Hydrogen in a lens-shaped cavity and an electric field

Hard paraboloids keep an electron to r + z < 6 and r − z < 6, with H = −½∇² − 1/r + 0.05z, in atomic units. Enclose E, the lowest level with L_z = 2, in the 3D continuum.

Bounds are rounded outwards (lower ones down, upper ones up), as are the least and greatest ratios before they are added. Gaps come from the printed numbers.

The cavity runs from z = −3 to 3, so the free atom gives E ≥ −1/18 − 0.15.

With ξ = r + z, η = r − z and ψ = (x + iy)² f(ξ)g(η), r(H − ε)ψ/ψ = α(ξ) + β(η) − 1, where
  αf = −ξf″ − 3f′ + (0.0125ξ² − ½εξ)f,
  βg = −ηg″ − 3g′ + (−0.0125η² − ½εη)g.
For positive f and g that vanish at the wall, min α + min β ≥ 1 proves E ≥ ε, and max α + max β ≤ 1 proves E ≤ ε, since (H − ε)ψ/ψ then has one sign (Barta). Put ξ = 6t in f and η = 6t in g, with derivatives in t from now on. When a quotient's numerator and denominator are expanded in t^j(1 − t)^(n − j), it is a weighted mean of the ratios of their coefficients.

At ε = 0.44:
  6αf = −t f″ − 3f′ − (7.92t − 2.7t²)f, and a finite α needs f″(1) = −3f′(1),
  f = (1 − t)(10 − 3t − 7t² + 5t³ − t⁴) = 10 − 13t − 4t² + 12t³ − 6t⁴ + t⁵,
  α = (39 − 8.2t − 58.24t² + 82.34t³ − 58.5t⁴ + 21.42t⁵ − 2.7t⁶)/[6(10 − 3t − 7t² + 5t³ − t⁴)],
  with ratios 39/60 ≈ 0.6500, 225.8/342 ≈ 0.6602, 485.76/768 ≈ 0.6325, 547.38/882 ≈ 0.6206, 342.08/552 ≈ 0.6197, 111.48/180 ≈ 0.6193, 15.12/24 ≈ 0.6300.
  3βg = −0.5t g″ − 1.5g′ − (3.96t + 1.35t²)g, and a finite β needs g″(1) = −3g′(1),
  g = (1 − t)(7 + t − 4t² − t³ + t⁴) = 7 − 6t − 5t² + 3t³ + 2t⁴ − t⁵,
  β = (9 + 1.28t − 6.91t² − 3.01t³ + 9.36t⁴ − 2.61t⁵ − 1.35t⁶)/[3(7 + t − 4t² − t³ + t⁴)],
  with ratios 9/21 ≈ 0.4286, 55.28/129 ≈ 0.4285, 134.49/318 ≈ 0.4229, 162.15/399 ≈ 0.4064, 106.67/267 ≈ 0.3995, 39.84/90 ≈ 0.4427, 5.76/12 ≈ 0.4800.
Since 0.619 + 0.399 > 1, E ≥ 0.44.

At ε = 0.48:
  αf = −(1/6)t f″ − 0.5f′ − (1.44t − 0.45t²)f,
  f = (1 − t)(5 − t − 4t² + 2t³) = 5 − 6t − 3t² + 6t³ − 2t⁴,
  α = (3 − 0.2t − 4.31t² + 5.31t³ − 4.68t⁴ + 0.9t⁵)/(5 − t − 4t² + 2t³),
  with ratios 3/5 ≈ 0.6000, 14.8/24 ≈ 0.6167, 24.89/42 ≈ 0.5926, 21.18/34 ≈ 0.6229, 7.21/13 ≈ 0.5546, 0.02/2 ≈ 0.0100.
  6βg = −t g″ − 3g′ − (8.64t + 2.7t²)g,
  g = (1 − t)(13 + 4t − 7t² − 7t³ + 6t⁴ − t⁵) = 13 − 9t − 11t² + 13t⁴ − 7t⁵ + t⁶,
  β = (27 + 2.68t + 45.34t² − 147.32t³ + 127.38t⁴ − 32.94t⁵ − 7.56t⁶ + 2.7t⁷)/[6(13 + 4t − 7t² − 7t³ + 6t⁴ − t⁵)],
  with ratios 27/78 ≈ 0.3462, 191.68/570 ≈ 0.3363, 628.42/1740 ≈ 0.3612, 1064.58/2838 ≈ 0.3751, 990.1/2658 ≈ 0.3725, 525.88/1428 ≈ 0.3683, 151.2/408 ≈ 0.3706, 17.28/48 ≈ 0.3600.
Since 0.623 + 0.376 < 1, E ≤ 0.48.

Polynomials fitted to flatten α and β do better, and are checked exactly. Numerical solutions guide the fits and each ε. The ranges are taken at ε ≈ E, and gaps are relative to the rise 0.516 above the free level. Degree 2 gave no enclosure.
degree | range of α | range of β | lower | upper | relative gap | seconds
3 | 0.33 | 0.34 | 0.40 | 0.96 | 1.1 | 0.2
4 | 0.052 | 0.070 | 0.436 | 0.483 | 0.091 | 0.1
6 | 0.0014 | 0.0020 | 0.4593 | 0.4606 | 0.0025 | 0.2
8 | 1.7e-5 | 2.4e-5 | 0.459954 | 0.459971 | 3.3e-5 | 0.2
11 | 1.2e-8 | 1.7e-8 | 0.459962686 | 0.459962698 | 2.3e-8 | 0.2
α and β approach the separation constants 0.6078 and 0.3922 (uncertified).

Varying the coefficient of z:
coefficient of z | lower | upper
−0.05 | 0.459962 | 0.459963
0 | 0.461887 | 0.461888
0.05 | 0.459962 | 0.459963
0.1 | 0.454198 | 0.454199
E is concave in that coefficient, so at 0.05 the chords give −0.116 ≤ ⟨z⟩ ≤ −0.038.